Stretching zero-point energy of HBCl⁺

Consider the 2 bonds of HBCl⁺, leaving out all other motion: 1 is B–Cl (1.592 Å, a = 1.73 Å⁻¹); 2 is B–H (1.170 Å, a = 1.65 Å⁻¹). With Δrᵢ a bond's extension and aᵢ its Morse parameter, let xᵢ = aᵢΔrᵢ ∈ ℝ, pᵢ = −i∂/∂xᵢ and yᵢ = 1 − exp(−xᵢ). Wilson's kinetic matrix and B3LYP/def2-TZVPP force constants, rounded and without couplings under 0.4%, give symmetric matrices g and f. In cm⁻¹, H = p·gp + y·fy, with

p·gp = 6.03p₁² + 49.7p₂² − 8.7p₁p₂,
y·fy = 57300y₁² + 40300y₂² − 1900y₁y₂.

Bound its lowest eigenvalue E. All claims are about this model, not about experiment.

Bounds, including any figure marked "at least" or "at most", are rounded outwards (lower ones down, upper ones up); within lower bounds, ε and d·η/2 are rounded up, and the bonds' energies down, while the full N is shrunk slightly. The percentages below come from the printed numbers.

Uncoupled, each bond would be a Morse oscillator with energy √(gᵢᵢfᵢᵢ) − gᵢᵢ/4, in all 586.301 + 1402.817 = 1989.118. Since |2gᵢⱼpᵢpⱼ| ≤ ε(gᵢᵢpᵢ² + gⱼⱼpⱼ²) for ε = |gᵢⱼ|/√(gᵢᵢgⱼⱼ), and likewise for f, paying for the cross terms leaves the shares (0.748, 0.748) of the gᵢᵢ and (0.98, 0.98) of the fᵢᵢ. So E ≥ 502.14 + 1202.4 = 1704.54, and with one quantum in bond 1 the next level is at least 2702.05.

Completing a square with any vector field F(x) gives p·gp ≥ div F − F·g⁻¹F. Take F = N(y − η) for a matrix N with diagonal d, so that div F = Σdᵢ(1 − yᵢ), and put η = f⁻¹d/2. What remains is a quadratic form, and

E ≥ tr N − d·η/2 whenever f − Nᵀg⁻¹N ⪰ 0.

For N = diag(460.1, 1279.8) that matrix has the pivots 19800, 6.11, and E ≥ 1739.9 − 11.21. The choice N = √(gf) makes the matrix vanish. Its trace is half the sum of the harmonic frequencies 1127.6, 2855.7, which before their rounding is at least 1991.677. It has d = (579.76, 1411.92) and η = (0.00535, 0.0176), whose unrounded values give d·η/2 ≤ 14.008. A rounded version that passes the test exactly is N = [579.75, −90.89; −148.85, 1411.9], which gives 1977.643.

From above, take the product of exp(−bᵢ(1 − mᵢ)xᵢ + bᵢyᵢ), with b = (97.48, 28.48) and means ⟨y⟩ = m = (0.00542, 0.0177). Its energy is 987.51 (kinetic) + 987.30 (variances) + 14.13 (m·fm). Ritz's method multiplies it by polynomials in y. Each distance below is to the best opposite bound, 1977.70596 or 1977.70672, relative to the anharmonic correction 14.008.

method | bound | distance | time
N diagonal | ≥ 1728.69 | 1780% | 20 ms
N full (4 entries) | ≥ 1977.669 | 0.27% | 2 ms
degree 0 (1 function) | ≤ 1989.0 | 81% | 10 ms
degree 2 (6 functions) | ≤ 1977.90 | 1.4% | 10 ms
degree 4 (15 functions) | ≤ 1977.7104 | 0.032% | 10 ms
degree 6 (28 functions) | ≤ 1977.70672 | 0.0054% | 10 ms

Temple's inequality, with the variance 0.5398 at degree 6 and the next level's bound 2702.05, gives E ≥ 1977.70596. That beats the full N. So 1977.70596 ≤ E ≤ 1977.70672 for HBCl⁺, and the uncoupled value is too high by at least 11.

Relative to the diagonal, bonds 1 and 2 are coupled by −0.251 in g and −0.020 in f, and their y's have correlation −0.107 in the Ritz state. Ignoring it costs at most 250 from below (N diagonal) and at most 12 from above (a product).

For other masses, recalculate the full N, and the Ritz value at degree 6 with b and m adapted to the new g. A deuteron on bond 2 makes g₂₂ = 26.95 and 1601.534 ≤ E ≤ 1601.594.

Gaps and ratios use the printed bounds unless stated. Intermediate decimals and uncertified values are each rounded from full precision. The final lower bound is from Temple's inequality. The rounded N that is printed proves less.